Anticommutation bounds for Ising bonds with mixed axes on an 8-site fragment of the face-centred cubic lattice

With Pauli matrices X, Y, Z on 8 sites, H is the sum of
−2XᵢXⱼ on i–j = 1–3, 2–4, 5–7, 5–8, 6–7, 6–8
−3ZᵢZⱼ on i–j = 3–4, 3–5, 3–6, 4–5, 4–6, 5–6, 7–8
Bound its lowest eigenvalue E₀.

Bounds, including those on the stars' eigenvalues, are rounded outwards (lower ones down, upper ones up). Percentages come from the printed bounds.

The 13 terms alone give E₀ ≥ −6×2 − 7×3 = −33. If strings P anticommute in pairs, (Σ cP)² = Σ c². Split H into such groups, and add up their minima:
  −2X₁X₃ − 3Z₃Z₄ ≥ −√13
  −2X₂X₄ − 3Z₄Z₅ ≥ −√13
  −2X₅X₇ − 3Z₇Z₈ ≥ −√13
  −2X₅X₈ − 3Z₃Z₅ ≥ −√13
  −2X₆X₇ − 3Z₄Z₆ ≥ −√13
  −2X₆X₈ − 3Z₅Z₆ ≥ −√13
  −3Z₃Z₆ ≥ −3
So E₀ ≥ −6×√13 − 3 ≥ −24.634.

Halving some terms between two groups does better:
  −X₁X₃ − 3Z₃Z₄ ≥ −√10
  −X₁X₃ − 3Z₃Z₆ ≥ −√10
  −2X₂X₄ − 3Z₄Z₅ ≥ −√13
  −2X₅X₇ − 3Z₇Z₈ ≥ −√13
  −2X₅X₈ − 3Z₃Z₅ ≥ −√13
  −2X₆X₇ − 3Z₄Z₆ ≥ −√13
  −2X₆X₈ − 3Z₅Z₆ ≥ −√13
So E₀ ≥ −2×√10 − 5×√13 ≥ −24.353.

Or split H into stars, each with half of each of one site's bonds. Their lowest eigenvalues are at least −1 for {1,2}, −4.61 for {3,4}, −4.925 for {5,6} and −2.501 for {7,8}, so E₀ ≥ −26.072.

From above, take a stabilizer state with Z₃Z₄ = Z₃Z₅ = Z₃Z₆ = Z₇Z₈ = +1. Then Z₄Z₅ = Z₃Z₄·Z₃Z₅ = +1, Z₄Z₆ = Z₃Z₄·Z₃Z₆ = +1 and Z₅Z₆ = Z₃Z₅·Z₃Z₆ = +1. The other 6 terms average 0, as each anticommutes with one of these (X₁X₃ with Z₃Z₄, X₂X₄ with Z₃Z₄, X₅X₇ with Z₃Z₅, X₅X₈ with Z₃Z₅, X₆X₇ with Z₃Z₆, X₆X₈ with Z₃Z₆). So E₀ ≤ −7×3 = −21.

Diagonalization certifies −22.91193 ≤ E₀ ≤ −22.91192. Relative to that upper bound, the groups are 6.3% off, the stars 14% and the stabilizer state 8.3%. A moment bound minimizes ⟨H⟩ requiring only ⟨O†O⟩ ≥ 0, for O in the span of 1 and:
  the 24 single Paulis (10 moments after symmetry): no gain over −33
  the 13 terms, knowing only which anticommute (Lovász): E₀ ≥ −24.187, 5.6% off
  the terms, with their true products (20 moments): E₀ ≥ −23.391, 2.1% off
  + all strings on a site or bond (44 moments): E₀ ≥ −23.092, 0.79% off
  + products of touching terms (49 moments): E₀ ≥ −22.91193, <0.001% off
  + products of any two terms (84 moments, 0.1 s): E₀ ≥ −22.91193, <0.001% off

Uncertified means of each type of term:
term | Lovász | last relaxation | a ground state
XX | 0.496 | 0.338 | 0.338
ZZ | 0.868 | 0.898 | 0.898